Hydrogen in a lens-shaped cavity and an electric field

Hard paraboloids keep an electron to r + z < 3 and r − z < 8, with H = −½∇² − 1/r + 0.2z, in atomic units. Enclose E, the lowest level with L_z = 0, in the 3D continuum.

Bounds are rounded outwards (lower ones down, upper ones up), as are the least and greatest ratios before they are added. Gaps come from the printed numbers.

The cavity runs from z = −4 to 1.5, so the free atom gives E ≥ −0.5 − 0.8.

With ξ = r + z, η = r − z and ψ = f(ξ)g(η), r(H − ε)ψ/ψ = α(ξ) + β(η) − 1, where
  αf = −ξf″ − f′ + (0.05ξ² − ½εξ)f,
  βg = −ηg″ − g′ + (−0.05η² − ½εη)g.
For positive f and g that vanish at the wall, min α + min β ≥ 1 proves E ≥ ε, and max α + max β ≤ 1 proves E ≤ ε, since (H − ε)ψ/ψ then has one sign (Barta). Put ξ = 3t in f and η = 8t in g, with derivatives in t from now on. When a quotient's numerator and denominator are expanded in t^j(1 − t)^(n − j), it is a weighted mean of the ratios of their coefficients.

At ε = −0.6:
  6αf = −2t f″ − 2f′ + (5.4t + 2.7t²)f, and a finite α needs f″(1) = −f′(1),
  f = (1 − t)(9 − 9t + 5t² − t³) = 9 − 18t + 14t² − 6t³ + t⁴,
  α = (36 − 27.4t + 7.7t² + 2.7t³ + 8.1t⁴ − 2.7t⁵)/[6(9 − 9t + 5t² − t³)],
  with ratios 36/54 ≈ 0.667, 152.6/216 ≈ 0.706, 258.1/354 ≈ 0.729, 221.4/300 ≈ 0.738, 107/132 ≈ 0.811, 24.4/24 ≈ 1.017.
  βg = −0.125t g″ − 0.125g′ + (2.4t − 3.2t²)g, and a finite β needs g″(1) = −g′(1),
  g = (1 − t)(4 − 8t + 13t² − 10t³ + 4t⁴ − t⁵) = 4 − 12t + 21t² − 23t³ + 14t⁴ − 5t⁵ + t⁶,
  β = (1.5 + 0.6t − 15.125t² + 45.675t³ − 61.1t⁴ + 41.6t⁵ − 15.2t⁶ + 3.2t⁷)/(4 − 8t + 13t² − 10t³ + 4t⁴ − t⁵),
  with ratios 1.5/4 ≈ 0.375, 11.1/20 ≈ 0.555, 19.975/49 ≈ 0.408, 31.55/75 ≈ 0.421, 34.85/74 ≈ 0.471, 21.6/45 ≈ 0.480, 5.875/15 ≈ 0.392, 1.15/2 ≈ 0.575.
Since 0.66 + 0.37 > 1, E ≥ −0.6.

At ε = −0.3:
  6αf = −2t f″ − 2f′ + (2.7t + 2.7t²)f,
  f = (1 − t)(4 − 3t + t²) = 4 − 7t + 4t² − t³,
  α = (14 − 7.2t + 2.7t² − 5.4t³ + 2.7t⁴)/[6(4 − 3t + t²)],
  with ratios 14/24 ≈ 0.583, 48.8/78 ≈ 0.626, 65.1/96 ≈ 0.678, 34.4/54 ≈ 0.637, 6.8/12 ≈ 0.567.
  βg = −0.125t g″ − 0.125g′ + (1.2t − 3.2t²)g,
  g = (1 − t)(1 + t + t² − t⁴) = 1 − t³ − t⁴ + t⁵,
  β = (1.2t − 0.875t² + 1.125t³ − 3.2t⁴ − 1.2t⁵ + 3.2t⁶)/(1 + t + t² − t⁴),
  with ratios 0/1 ≈ 0.000, 1.2/7 ≈ 0.171, 5.125/21 ≈ 0.244, 9.625/34 ≈ 0.283, 6.925/30 ≈ 0.231, −1.725/13 ≈ −0.133, 0.25/2 ≈ 0.125.
Since 0.68 + 0.29 < 1, E ≤ −0.3.

Polynomials fitted to flatten α and β do better, and are checked exactly. Numerical solutions guide the fits and each ε. The ranges are taken at ε ≈ E, and gaps are relative to the free level's binding 1/2. Degree 2 gave no enclosure.
degree | range of α | range of β | lower | upper | relative gap | seconds
3 | 0.13 | 1.9 | −2.0 | −0.1 | 3.8 | 0.1
4 | 0.021 | 0.075 | −0.60 | −0.44 | 0.32 | 0.2
6 | 1.2e-4 | 0.024 | −0.495 | −0.471 | 0.048 | 0.2
8 | 1.5e-7 | 4.5e-4 | −0.48073 | −0.48032 | 8.2e-4 | 0.1
11 | 2.4e-11 | 3.0e-6 | −0.4805091 | −0.4805064 | 5.4e-6 | 0.2
15 | 3.9e-15 | 2.0e-9 | −0.4805077392 | −0.4805077373 | 3.8e-9 | 0.1
α and β approach the separation constants 0.6612 and 0.3388 (uncertified).

Varying the coefficient of z:
coefficient of z | lower | upper
−0.2 | −0.25374 | −0.25373
0 | −0.33103 | −0.33102
0.2 | −0.48051 | −0.48050
0.4 | −0.76052 | −0.76051
E is concave in that coefficient, so at 0.2 the chords give −1.41 ≤ ⟨z⟩ ≤ −0.74.